Certifying the spin gap of cyclobutenedione in the Hubbard model

The molecule is C₄H₂O₂, with the SMILES O=C1C=CC1=O. Its six heavy atoms, numbered in that order, have one π orbital each, and the six bonds are 1–2–3–4–5–6 and 2–5. The Hamiltonian is H = −t Σ hᵢⱼ + Σ εᵢnᵢ + U Σ nᵢ↑nᵢ↓, where hᵢⱼ = Σσ (c†ᵢσ cⱼσ + h.c.) hops along a bond. Here t = 1 and U = 1.5, so energies are in units of t. The site energy εᵢ is −1 on oxygens 1 and 6, and 0 elsewhere.

For six π electrons in this finite lattice model, E(S) is the lowest energy with total spin S. Which spin lies lowest, and by how much?

Bounds are rounded outwards (lower ones down, upper ones up, after a tiny safety margin that can shift even round values). Gaps and percentages come from the rounded numbers.

The Hückel levels are −2.414, −1.481, −1, 0.311, 0.414 and 2.170, so six free electrons close a shell below a gap of 1.311. Atom by atom, the frontier orbitals are (0.50, 0, −0.50, −0.50, 0, 0.50) at −1 and (0.28, −0.37, −0.53, 0.53, 0.37, −0.28) at 0.311.

S | multiplets | free electrons | E(S) ≤ (numerical eigenvector)
0 | 175 | −9.79 | −7.570
1 | 189 | −8.48 | −6.678
2 | 35 | −6.58 | −5.465
3 | 1 | −2.00 | −1.999

The trial states suggest Δ = E(1) − E(0) ≈ 0.892, but a positive lower bound on Δ needs a lower bound on E(1) above −7.570. We minimize ⟨H⟩ over moments for which ⟨A†B⟩ is a positive semidefinite matrix, and verify the dual solution in interval arithmetic. The sector enters as ⟨A†Z⟩ = 0 for Z = Σnᵢ − 6 and the total Sᶻ − S and S⁺, which annihilate a multiplet's top state. Moments are averaged over the symmetry (1↔6, 2↔5, 3↔4). Rung 0 draws A and B from 1, cᵢσ, nᵢ, nᵢ↑nᵢ↓, cᵢ↑cᵢ↓ and the spins Sᵢ, and each later rung adds a family, all together with adjoints, spin-rotated images and i ↔ j.

rung | added | moments | seconds | E(0) ≥ | E(1) ≥ | Δ ≥ | Δ ≤
0 | – | 66 and 117 | 0.1 | −9.208 | −8.098 | −0.528 | 2.530
1 | nᵢ↓cᵢ↑ on the 6 atoms | 90 and 165 | 0.1 | −7.669 | −6.937 | 0.633 | 0.991
2 | Sᶻᵢcⱼ↑ + S⁻ᵢcⱼ↓ on the 6 bonds | 166 and 329 | 0.5 | −7.611 | −6.772 | 0.798 | 0.933
3 | Sᶻᵢcₖ↑ + S⁻ᵢcₖ↓ on the 6 pairs i, k two bonds apart | 274 and 590 | 1.4 | −7.587 | −6.753 | 0.817 | 0.909
4 | c†c and cc on all 15 pairs (the D, Q and G conditions) | 400 and 917 | 4.6 | −7.578 | −6.690 | 0.880 | 0.900
5 | c†ⱼ↓cᵢ↑cᵢ↓ on the 6 bonds | 502 and 1143 | 5.5 | −7.576 | −6.687 | 0.883 | 0.898
6 | nᵢcⱼ↑ on the 6 bonds | 641 and 1427 | 8.7 | −7.573 | −6.685 | 0.885 | 0.895

Rung 1 is the first to prove Δ > 0, and the last bracket is 1.1% as wide as the expected gap. For the other spins, rung 0 without the condition on S⁺ gives E(S) ≥ −6.494 for all S ≥ 2. So the ground state is a singlet, and these bounds put every other spin at least 0.885 higher. Here the sectors are small enough for verified Cholesky factorizations of H − E. With the numerical eigenvectors they give −7.5705 ≤ E(0) ≤ −7.5704 and −6.6790 ≤ E(1) ≤ −6.6789, so 0.8914 ≤ Δ ≤ 0.8916. The differences of each rung's two lower bounds, 0.732, 0.839, 0.834, 0.888, 0.889 and 0.888 from rung 1 on, are only estimates. At rung 6, a rotation-invariant mixture with only ⟨S²⟩ ≥ 2 has 641 moments and gives E(1) ≥ −6.946, a loss of 0.261. Keeping Sᶻ = 1 but dropping the condition on S⁺ gives −6.685, with no loss at these digits.

Some uncertified moments at rung 6, beside the symmetry-averaged trial states', are:

moment | S = 0, optimum | S = 0, trial | S = 1, optimum | S = 1, trial
⟨Sᶻ₁⟩ | 0.000 | 0.000 | 0.181 | 0.180
⟨Sᶻ₂⟩ | 0.000 | 0.000 | 0.034 | 0.033
⟨Sᶻ₃⟩ | 0.000 | 0.000 | 0.285 | 0.286
⟨h₁₂⟩ | 1.596 | 1.598 | 1.279 | 1.285
⟨h₂₃⟩ | 0.784 | 0.783 | 1.120 | 1.124
⟨h₂₅⟩ | 0.603 | 0.602 | 0.499 | 0.494
⟨h₃₄⟩ | 1.462 | 1.466 | 0.453 | 0.444
electrons per orbital at −1.481 | 1.933 | 1.934 | 1.864 | 1.869
electrons per orbital at −1.000 | 1.898 | 1.900 | 1.065 | 1.061
electrons per orbital at 0.311 | 0.087 | 0.085 | 0.929 | 0.934
electrons per orbital at 0.414 | 0.089 | 0.088 | 0.146 | 0.140

For other values of U the first rungs give these lower bounds on Δ.

U | E(0) ≤ | E(1) ≤ | difference | rung 1 | rung 2 | rung 3 | rung 4 | rung 5 | rung 6
1 | −8.228 | −7.210 | 1.018 | 0.861 | 0.957 | 0.973 | 1.013 | 1.014 | 1.015
2 | −6.994 | −6.215 | 0.779 | 0.443 | 0.663 | 0.684 | 0.758 | 0.762 | 0.766
4 | −5.380 | −4.912 | 0.468 | −0.005 | 0.322 | 0.359 | 0.412 | 0.420 | 0.426
8 | −3.942 | −3.715 | 0.227 | −0.192 | 0.108 | 0.165 | 0.178 | 0.184 | 0.189
16 | −3.021 | −2.914 | 0.107 | −0.151 | 0.038 | 0.081 | 0.087 | 0.089 | 0.090